Two-mode Dicke model of 50 + 5 qubits

Qubits with Pauli matrices X, Y, Z form groups of N = 50 and 5, and Σₛ sums over group s. They couple to two untruncated modes through q = a + a†, q′ = b + b† and yₛ = ΣₛXᵢ/√Nₛ. In units of a's quantum,
H = a†a + 2.25b†b + 0.125Σ₁Zᵢ + 2Σ₂Zᵢ + 0.6qy₁ + 0.6qy₂ − 0.2q′y₁ + 0.5q′y₂.
Enclose the ground energy E over all spin sectors, and ⟨q²⟩.

Bounds are rounded outwards (lower ones down, upper ones up), and product states' energies are rounded up. Gaps come from the printed numbers.

With |A|² = A†A, a†a = |a − a†|²/4 + q²/4 − 1/2, so the commuting coordinates x = (q, q′, y₁, y₂) have the potential xᵀKx/4, with K = [1, 0, 1.2, 1.2; 0, 2.25, −0.4, 1; 1.2, −0.4, 0, 0; 1.2, 1, 0, 0]. The qubits' splittings are Δ = 0.25, 4. If each group were an oscillator (Holstein–Primakoff), the squared frequencies would be the eigenvalues of diag(1, 2.25, 0.25, 4)(K + diag(0, 0, 0.25, 4)), so z⁴ − 22.125z³ + 88.23140625z² − 39.18390625z − 21.5721 = 0 and z ≈ −0.313, 0.912, 4.42, 17.1. A negative root means that ⟨X⟩ = 0 is unstable at large N, so there is no estimate. A product state with ⟨X⟩ = 0.991, 0.808, and each mode in its best Gaussian state, gives E ≤ −34.8069. Ritz's method on 18240 permutation-symmetric states about it gives E ≤ −34.8366, a gain of C ≈ 0.0297.

From below, subtract |A|²/4 for one operator A on each mode and each qubit, as if the ground state were a Gaussian in x.
For a: A = (a − a†) + 0.94q − 0.021q′ + 1.324y₁ + 0.369y₂. Its commutator leaves (0.94 − 1)/2 = −0.03.
For b: A = 1.5(b − b†) − 0.032q + 1.486q′ − 0.228y₁ + 0.332y₂. Its commutator leaves (2.229 − 2.25)/2 = −0.0105.
For a qubit of group 1: A = −icY + 1.355(X − y₁/√50) + (0.035q − 0.004q′ + 0.055y₁ − 0.005y₂)/√50. Its own X has the weight 1.355 + (0.055 − 1.355)/50 = 1.329, so c = 0.25/1.329 ≈ 0.18811 makes the commutator supply 0.125Z. In the sum over the group, Σ(X − y/√N)² = N − y² and its cross terms cancel, so the group costs 50(c² + 1.355²)/4 ≤ 23.3927.
For a qubit of group 2: A = −icY + 2.61(X − y₂/√5) + (0.337q + 0.201q′ − 0.161y₁ + 2.562y₂)/√5. Its own X has the weight 2.61 + (2.562 − 2.61)/5 = 2.6004, so c = 4/2.6004 ≈ 1.53822, and the cost is 5(c² + 2.61²)/4 ≤ 11.4728.
Let W's rows be the linear forms in x that end each A. What is left of K is
K + diag(0, 0, 1.355², 2.61²) − WᵀW = [0.000582, −0.000305, 0.000476, 0.000545; −0.000305, 0.000946, −0.000807, −0.000585; 0.000476, −0.000807, 0.002119, −0.000103; 0.000545, −0.000585, −0.000103, 0.001846].
That is positive semidefinite, with the nonzero pivots 5.8e-4, 7.9e-4, 0.0013, 7.9e-4, so E ≥ −0.03 − 0.0105 − 23.3927 − 11.4728 = −34.906.

With more digits, and with parts of W left out:
restriction | lower bound | gap/C | time
no x in the modes' A (adiabatic) | −36.433 | 54 | 20 ms
W diagonal | −37.181 | 79 | 20 ms
no q or q′ in the qubits' A | −35.007 | 5.7 | 20 ms
no y in the modes' A | −35.365 | 18 | 20 ms
no restriction | −34.8859 | 1.7 | 20 ms

Re-optimized squares give H + 0.01q² ≥ −33.8074 and H − 0.01q² ≥ −36.0629. Subtracting E ≤ −34.8366 and dividing shows 102.92 ≤ ⟨q²⟩ ≤ 122.63 in the ground state, where a's vacuum has 1.

With one thing changed, and C taken afresh in each row:
change | product state's ⟨X⟩ | its energy | oscillator estimate | E | gap/C
mode–qubit couplings × 0.25 | 0, 0 | −16.250000 | −16.279044 | [−16.278968, −16.278955] | 4.5e-4
× 0.5 | 0.787, 0.217 | −16.996 | unstable | [−17.097, −17.055] | 0.71
× 0.75 | 0.967, 0.57 | −23.268 | unstable | [−23.353, −23.314] | 0.85
× 1.5 | 0.998, 0.956 | −71.9241 | unstable | [−71.9847, −71.9338] | 5.2
× 2 | 0.999, 0.986 | −125.828 | unstable | [−125.885, −125.845] | 2.4
each N × 4 | 0.991, 0.808 | −139.227 | unstable | [−139.307, −139.257] | 1.7
each N × 20 | 0.991, 0.808 | −696.139 | unstable | [−696.221, −696.171] | 1.6